Ground-state bootstrap of a loop of four Josephson junctions

Superconducting islands 1, 2 and 3 and the ground, 0, are joined by the junctions 1–0, 1–2, 2–3 (flux phase π/2) and 3–0. A junction of the default area, 1, has capacitance C and Josephson energy 0.5, in units of e²/2C. A further capacitance C joins each of 1–2 and 2–3. H = 4nᵀc⁻¹n + V, where c is the capacitance matrix in units of C, nⱼ = −i ∂/∂φⱼ counts Cooper pairs, with no cut-off, and
  V = −0.5 cos φ₁ − 0.5 cos φ₃ − 0.5 cos(φ₁ − φ₂) + 0.5 sin(φ₂ − φ₃).
Bound the ground energy E₀ on both sides.

Bounds, including derived ones, are rounded outwards (lower ones down, upper ones up). Gaps and growth factors come from the printed numbers.

Here c = [3, −2, 0; −2, 4, −2; 0, −2, 3], so the charging energy is (8n₁² + 12n₁n₂ + 8n₁n₃ + 9n₂² + 12n₂n₃ + 8n₃²)/3. For an angle θ, write i[H, θ] = 2κm with [θ, m] = i, and V′ = i[m, V]. The stationarity of m sin tθ is the recursion 2κt⟨m cos tθ m⟩ = ⟨V′ sin tθ⟩ − ½κt³⟨cos tθ⟩. For instance, at t = 1:
  θ = φ₁: κ = 8/3, m = n₁ + 0.75n₂ + 0.5n₃, V′ = 0.5 sin φ₁ + 0.25 sin φ₃ + 0.125 sin(φ₁ − φ₂) + 0.125 cos(φ₂ − φ₃)
    ⟨m cos θ m⟩ = (12 − 64⟨cos φ₁⟩ + 3⟨cos φ₂⟩ − 12⟨cos 2φ₁⟩ − 6⟨cos(φ₁ + φ₃)⟩ + 6⟨cos(φ₁ − φ₃)⟩ − 3⟨cos(2φ₁ − φ₂)⟩ + 3⟨sin(φ₁ + φ₂ − φ₃)⟩ + 3⟨sin(φ₁ − φ₂ + φ₃)⟩)/256
  θ = φ₁ − φ₂: κ = 5/3, m = 0.4n₁ − 0.6n₂ − 0.4n₃, V′ = 0.2 sin φ₁ − 0.2 sin φ₃ + 0.5 sin(φ₁ − φ₂) − 0.1 cos(φ₂ − φ₃)
    ⟨m cos θ m⟩ = 0.075 + 0.03⟨cos φ₂⟩ − 0.015⟨sin(φ₁ − φ₃)⟩ − 0.25⟨cos(φ₁ − φ₂)⟩ − 0.03⟨cos(2φ₁ − φ₂)⟩ + 0.03⟨cos(φ₁ − φ₂ + φ₃)⟩ − 0.03⟨cos(φ₁ − φ₂ − φ₃)⟩ − 0.075⟨cos(2φ₁ − 2φ₂)⟩ − 0.015⟨sin(φ₁ − 2φ₂ + φ₃)⟩

For a real periodic F, H is the local energy ε = (H exp F)/exp F plus a positive form in the operators ∂ⱼ − ∂ⱼF. Take
  F = 0.17 cos φ₁ + 0.17 cos φ₃ + 0.25 cos(φ₁ − φ₂) − 0.25 sin(φ₂ − φ₃)
  ∂₁F = −0.17 sin φ₁ − 0.25 sin(φ₁ − φ₂)
  ∂₂F = 0.25 sin(φ₁ − φ₂) − 0.25 cos(φ₂ − φ₃)
  ∂₃F = −0.17 sin φ₃ + 0.25 cos(φ₂ − φ₃)
  ε = (−10874 − 2800 cos φ₁ − 1700 cos φ₂ + 1700 sin φ₂ − 2800 cos φ₃ + 2312 cos 2φ₁ + 2312 cos(φ₁ + φ₃) − 2312 cos(φ₁ − φ₃) + 1250 sin(φ₁ − φ₃) − 5000 cos(φ₁ − φ₂) + 5000 sin(φ₂ − φ₃) + 2312 cos 2φ₃ + 1700 cos(2φ₁ − φ₂) − 1700 sin(φ₁ + φ₂ − φ₃) − 1700 cos(φ₁ − φ₂ + φ₃) − 1700 sin(φ₁ − φ₂ + φ₃) + 1700 cos(φ₁ − φ₂ − φ₃) − 1700 sin(φ₂ − 2φ₃) + 3125 cos(2φ₁ − 2φ₂) + 1250 sin(φ₁ − 2φ₂ + φ₃) − 3125 cos(2φ₂ − 2φ₃))/60000
A sum of squares proves ε ≥ −0.45, so E₀ ≥ −0.45.

At level L, an operator O combines products of up to L of V's exponentials, and of up to L − 1 with one nⱼ. Every state has ⟨O†O⟩ ≥ 0, and the ground state is stationary and has ⟨O†[H, O]⟩ ≥ 0 too. The least and greatest ⟨H⟩ that they allow bound E₀, by exactly checked semidefinite duals. The gap is from the lower bound to the best trial energy, relative to the energy gained from V, −E₀ ≈ 0.239.

L | operators | lower, from ⟨O†O⟩ alone | lower | upper | gap | seconds
1 | 12 | −0.433 | −0.296 | none | 0.24 | 0.2
2 | 62 | −0.2449 | −0.23958 | 1.076 | 0.0023 | 49

Trial states give E₀ ≤ −0.095 (a product state) and E₀ ≤ −0.23904 (all |nⱼ| ≤ 9). The bootstrap's upper bound can't pass about 0.25, the ground energy with n shifted by (1/3, 0, 1/3), whose commutators are the same. With constraints left out at level 2:

restriction | lower | distance from the best trial energy grows by
no exponential multiplies an nⱼ | −0.2454 | ×12
only multiples of one term's angle | −0.2465 | ×14
⟨O†[H, O]⟩ ≥ 0 only at level 1, stationarity kept | −0.2437 | ×8.6

The constraints bound other means too. The last two columns are uncertified.

mean of | certified at level 2, with ⟨H⟩ ≤ the trial energy | an optimum of ⟨O†O⟩ ≥ 0 at level 1 | product state
cos φ₁ | [0.182, 0.196] | 0.34 | 0.19
cos(φ₁ − φ₂) | [0.275, 0.295] | 0.40 | 0.0062
sin(φ₂ − φ₃) | [−0.295, −0.275] | −0.40 | −0.0062
cos φ₃ | [0.182, 0.196] | 0.34 | 0.19

With a flux phase of 0 on junction 2–3 instead, level 2 and a trial state put E₀ in [−0.2523, −0.2511], lower by at least 0.0115. With a flux phase of π on junction 2–3 instead, level 2 and a trial state put E₀ in [−0.22700, −0.22660], higher by at least 0.0120.